Bounds from closed walks for the mass-imbalanced Hubbard model on a chain with four-rings, hexagons and four sites per cell at n = 1

Spin-½ electrons move on an infinite one-dimensional lattice with sites A, B, C and D in each cell. Each cell's bonds, with the far end's cell offset in brackets, are of four types:
  α: A–C
  β: A–D, A–D(1)
  γ: B–C
  δ: B–C(1), C–B(1)
Coordination numbers are 3 for A and B, 4 for C, and 2 for D.

  H = Σ_bonds [−t↑ T↑_ij − t↓ T↓_ij] + Σ_sites U d_i,

with T↑_ij = c†_i↑ c_j↑ + h.c., T↓_ij = c†_i↓ c_j↓ + h.c., n_i = n_i↑ + n_i↓ and d_i = n_i↑ n_i↓. Here t↑ = 1, t↓ = 0.5 and U = 12. There is n = 1 electron per site, with any magnetization, and e is the ground-state energy per site. What do closed walks prove about e and ⟨d⟩?

Bounds are rounded outwards (lower ones down, upper ones up). Gaps come from the printed bounds, as does the percentage after “at least”, which is rounded down.

The Langer–Mattis bound. The lattice is bipartite, with A and B on one side and C and D on the other, so averaging over particle–hole conjugation makes every ⟨n_iσ⟩ = ½. Then b_iσ = (2n_i,−σ − 1)c_iσ has {b, b†} = 1 and ⟨{c, b†}⟩ = 0, so c and b obey Pauli's principle as two orbitals would. Since d = (c†b + b†c)/4 + n_σ/2, H is quadratic in them apart from U/4 per site, and a level ε of the spin-up hopping matrix gives the block [[ε, 2], [2, 0]] for spin up and 0.5 times that for spin down, with U shared in the ratio of the hoppings. Filling the negative levels gives
  e ≥ 3 − avg √(0.5625ε² + 9),
where avg is the mean over that matrix's spectrum. The Fermi sea of the mean hopping in a staggered magnetic field ±Δ has ⟨d_i⟩ = ¼ − m_i², m_i being its staggered shift of ⟨n_i↑⟩. With |U|m² ≥ 2Δm − Δ²/|U|,
  e ≤ 3 + Δ²/12 − avg √(0.5625ε² + Δ²).

At wave number k the levels solve ε⁴ − (6 + 6 cos k + 2 cos 2k)ε² + 10 + 16 cos k + 8 cos 2k + 2 cos 3k = 0. Let w count the walks of j steps to each site. Then Σw², averaged over the start, is M_2j = avg ε^2j.
  From A, by j:
    1: 1 on C, D, D(1). Σw² = 3.
    2: 3 on A; 1 on A(−1), B(−1), B, A(1), B(1). Σw² = 14.
    3: 6 on C; 4 on D, D(1); 3 on C(−1), C(1); 1 on C(−2), D(−1), C(2), D(2). Σw² = 90.
    4: 14 on A; 12 on B; 10 on B(−1), B(1); 8 on A(−1), A(1); 4 on B(−2), B(2); 2 on A(−2), A(2); 1 on B(−3), B(3). Σw² = 710.
    5: 46 on C; 34 on C(−1), C(1); 22 on D, D(1); 17 on C(−2), C(2); 10 on D(−1), D(2); 5 on C(−3), C(3); 2 on D(−2), D(3); 1 on C(−4), C(4). Σw² = 6234.
  From B, by j:
    1: 1 on C(−1), C, C(1). Σw² = 3.
    2: 3 on B; 2 on B(−1), B(1); 1 on B(−2), A(−1), A, A(1), B(2). Σw² = 22.
    3: 8 on C; 7 on C(−1), C(1); 3 on C(−2), C(2); 2 on D, D(1); 1 on C(−3), D(−1), D(2), C(3). Σw² = 192.
    4: 22 on B; 18 on B(−1), B(1); 12 on A; 11 on B(−2), B(2); 10 on A(−1), A(1); 4 on B(−3), A(−2), A(2), B(3); 1 on B(−4), A(−3), A(3), B(4). Σw² = 1786.
  From C, by j:
    1: 1 on B(−1), A, B, B(1). Σw² = 4.
    2: 4 on C; 2 on C(−1), C(1); 1 on C(−2), D, D(1), C(2). Σw² = 28.
    3: 8 on B; 7 on B(−1), B(1); 6 on A; 3 on B(−2), A(−1), A(1), B(2); 1 on B(−3), A(−2), A(2), B(3). Σw² = 238.
    4: 28 on C; 21 on C(−1), C(1); 12 on C(−2), C(2); 9 on D, D(1); 4 on C(−3), D(−1), D(2), C(3); 1 on C(−4), D(−2), D(3), C(4). Σw² = 2184.
  From D, by j:
    1: 1 on A(−1), A. Σw² = 2.
    2: 2 on D; 1 on C(−1), D(−1), C, D(1). Σw² = 8.
    3: 4 on A(−1), A; 2 on B(−1), B; 1 on A(−2), B(−2), A(1), B(1). Σw² = 44.
    4: 9 on C(−1), C; 8 on D; 5 on D(−1), D(1); 4 on C(−2), C(1); 1 on C(−3), D(−2), C(2), D(2). Σw² = 312.
    5: 22 on A(−1), B(−1), A, B; 14 on B(−2), B(1); 10 on A(−2), A(1); 5 on B(−3), B(2); 2 on A(−3), A(2); 1 on B(−4), B(3). Σw² = 2588.
Carried on to j = 6, this gives M_2 = (3 + 3 + 4 + 2)/4 = 3, M_4 = (14 + 22 + 28 + 8)/4 = 18, M_6 = (90 + 192 + 238 + 44)/4 = 141, M_8 = (710 + 1786 + 2184 + 312)/4 = 1248, M_10 = 11678 and M_12 = 112443.

In x = ε², the square root has negative even derivatives and positive odd ones. So Gauss's quadrature overestimates its mean, and Radau's, with an extra node at x = 0, underestimates it.
  One Gauss node, at M_2: e ≥ 3 − √(0.5625 × 3 + 9) ≥ −0.2692.
  One Radau node, at M_4/M_2 = 6 with weight M_2²/M_4 = 0.5, and Δ = 5.9: 3 + 3481/1200 − (0.5) × 5.9 − (0.5)√(0.5625 × 6 + 34.81) gives e ≤ −0.1388.
More nodes are zeros of the orthogonal polynomials P_(j+1) = εP_j − a_j P_(j−1), with a_j = 3, 3, 11/3, 83/33, 1693/913, 534006/140519. Each sum is of weight × square root, and its bound is certified from unrounded values.
  Gauss, to M_6: 3x² − 29x + 33 = 0 at 1.317496 and 8.349171; 0.760725 × 3.121072 + 0.239275 × 3.700866 ≈ 3.259802, so e ≥ −0.2599.
  Radau, to M_8, Δ = 5.9: 11x² − 134x + 287 = 0 at 2.77304 and 9.40878; 0.28920 × 5.90000 + 0.55574 × 6.03074 + 0.15506 × 6.33265 ≈ 6.03974, so e ≤ −0.1389.
  Gauss, to M_10: 249x³ − 3495x² + 10960x − 5079 = 0 at 0.55914, 3.75072 and 9.72629; 0.48020 × 3.05197 + 0.38895 × 3.33313 + 0.13085 × 3.80408 ≈ 3.25974, so e ≥ −0.2598.
  Radau, to M_12, Δ = 5.9: 5079x³ − 90591x² + 458684x − 607191 = 0 at 2.07565, 5.75810 and 10.00264; 0.23986 × 5.90000 + 0.49671 × 5.99813 + 0.15692 × 6.16838 + 0.10651 × 6.35897 ≈ 6.03974, so e ≤ −0.1389.
Walks of 16, 24 or 32 steps give −0.2598 ≤ e ≤ −0.1389, in <0.1 s. By Radau's rule the lower formula is at most −0.2597.

Anderson's bound instead spreads one cell of H − μN over equivalent terms of an operator h on the sites A0 B0 C0 A1 C1 D1, numbered from 1, and takes its lowest level over all particle numbers. Sites are named by position, so B1 is site B of cell 1. The best weights, at μ = 6, round to
  h = 0.01 T↓_13 − 0.51 T↓_45 − 0.38 T↓_16 − 0.62 T↓_46 − 0.5 T↓_23 − T↓_25 − 0.02 T↑_13 − 0.98 T↑_45 − 0.71 T↑_16 − 1.29 T↑_46 − T↑_23 − 2 T↑_25 + 0.21 d_1 + 11.79 d_4 + 12 d_2 − 0.11 d_3 + 12.11 d_5 + 12 d_6 − 0.11 n_1 − 5.89 n_4 − 6 n_2 + 0.06 n_3 − 6.06 n_5 − 6 n_6.
With 0, 1, 2, … electrons the lowest levels are about 0.00, −8.38, −15.51, −20.63, −25.17, −25.317, −25.314, −25.308, −25.17, −20.63, −15.51, −8.37, 0.00. The proved minimum gives e ≥ [−25.3171 + 6 × 4]/4 ≥ −0.3293. A separate certificate, not shown, has less rounded coefficients, and its own minimum over all particle numbers gives −0.3284.
Below, U varies, and the best bounds' gap is relative to |upper bound|.
U | Langer–Mattis | cluster | upper bound | gap
3 | −0.6547 | −0.9236 | −0.4861 | 35%
6 | −0.4447 | −0.5939 | −0.2691 | 65%
12 | −0.2598 | −0.3284 | −0.1389 | 87%
24 | −0.1376 | −0.1695 | −0.0700 | 97%
48 | −0.0700 | −0.0855 | −0.0351 | 99%
The cluster is better in no row. At large U the two formulas tend to −3.375/|U| and −1.6875/|U|.

At U = 12, a matrix-product state of bond dimension 100 improves the upper bound to −0.1745, so at least 29% of the gap between the two 32-step bounds lies on the upper side. Thus −0.2598 ≤ e ≤ −0.1745. The lower bound comes from walks of 32 steps, by a separate certificate that is not shown. Since e is concave in U with slope ⟨d⟩, the chord to U = 24 gives ⟨d⟩ ≥ (−0.1376 + 0.1745)/12 ≥ 0.003, and that to U = 6 gives ⟨d⟩ ≤ (−0.1745 + 0.4447)/6 ≤ 0.046. Uncertified, the lower formula's slope is 0.019, and the best trial state has 0.014.